5 particles with the logarithmic repulsion −ln r in a periodic 2D cell

5 identical classical particles lie in a periodic cell of area 5, which is a 60° rhombus. They and their images interact by v(r) = −ln r, in a uniform neutralizing background. Enclose e₀, the least value of the energy per particle e.

Bounds, including those on the frustration, are rounded outwards (lower ones down, upper ones up). Gaps come from the printed bounds.

The edges are 2.403, 2.403, and the wave exp(2πik·x) with indices (n₁ n₂) has k² = q/4.33, where q = n₁² + n₂² − n₁n₂. Take Ewald's split v = s + w with s = ½E₁(πr²), and let a hat denote the Fourier transform. Then e = b + ½ Σ s(r) + ½ Σ m ŵ(k). The first sum is over a particle's partners and images, averaged over particles, and the second over k ≠ 0, with m = |Σ exp(2πik·x)|²/25. The constant is b = [−ŝ(0) − w(0)]/2 = −0.68049. Both sums are nonnegative, so e₀ ≥ −0.6805.

A Bravais lattice fits if its reciprocal basis has integer indices with determinant ±5. The best found are:
basis | q | first three r (partners) | ½ Σ s | ½ Σ m ŵ | e, at most
(1 2) (3 1) | 3, 7 | 0.832 (2), 1.271 (4), 1.665 (2) | 0.02026 | 0.02730 | −0.6329
(1 0) (3 5) | 1, 19 | 0.481 (2), 0.961 (2), 1.442 (2) | 0.186 | 0.343 | −0.151
The best of 302 numerical descents is lower by 0.0117. Its fractional coordinates are about (0 0), (0.09 0.33), (0.42 0.67), (0.52 0.24), (0.76 0.76). A particle's nearest partners average 2.4 at 0.93 and 1.2 at 1.01, and its verified energy gives e₀ ≤ −0.6446.

Following Delsarte and Yudin, move a function g(x) = Σ g_k cos(2πk·x)/5 from the first sum to the second. Both stay nonnegative if g lies below s summed over images and g_k ≥ −ŵ(k), and the bound rises by [g₀ − g(0)]/2. Linear programs find g, and Taylor bounds on boxes prove the inequality. Gaps are relative to the 0.0359 between b and the upper bound. Unused waves have g_k = 0, so their ½ Σ m ŵ is dropped, which is listed for the best trial on the same scale. The relaxed (dual) optimum can give an unused wave an impossible m ≤ −0.002, and the first with k² < 5.5 is named.
q up to | waves | lower bound | gap | dropped | violated | seconds
1 | 6 | −0.6700 | 71% | 58% | m(2 1) = −0.12 | 0.1
4 | 18 | −0.6547 | 28% | 3.9% | – | 0.04
9 | 36 | −0.6537 | 25% | under 0.1% | m(4 3) = −0.060 | 0.09
13 | 54 | −0.6537 | 25% | under 0.1% | – | 0.05
21 | 84 | no gain | – | under 0.1% | – | 0.06
So −0.6537 ≤ e₀ ≤ −0.6446.

Some waves of the best certificate, with m averaged over those related by symmetry (uncertified; 0 means zero within the solvers' tolerance):
indices | number | q | k | ŵ | ŵ + g_k | m, relaxed | m, trial
(1 1) | 6 | 1 | 0.481 | 0.334 | 0.333 | 0 | 0.00037
(2 1) | 6 | 3 | 0.832 | 0.0261 | 0.0115 | 0 | 0.19
(2 2) | 6 | 4 | 0.961 | 0.00946 | 0 | 0.50 | 0.16
(3 2) | 12 | 7 | 1.271 | 0.000613 | 0 | 0.25 | 0.35
(3 3) | 6 | 9 | 1.442 | 0.000112 | 0 | 0.26 | 0.29
(4 2) | 6 | 12 | 1.665 | 9.51×10⁻⁶ | 0 | 0.11 | 0.045
(4 3) | 12 | 13 | 1.733 | 4.25×10⁻⁶ | 0 | 0.0010 | 0.0022
(4 4) | 6 | 16 | 1.922 | 3.92×10⁻⁷ | 0 | 0.12 | 0.15
(5 3) | 12 | 19 | 2.095 | 3.74×10⁻⁸ | 0 | 0.42 | 0.28
Over all waves, and from unrounded values, the trial's ½ Σ (ŵ + g_k) m is 78% of the gap, with 74% from (2 1), and its pairs' s − g is the rest.

The infinite triangular crystal has e = −0.66056. This cell provably frustrates it, by between 0.0068 and 0.016 per particle.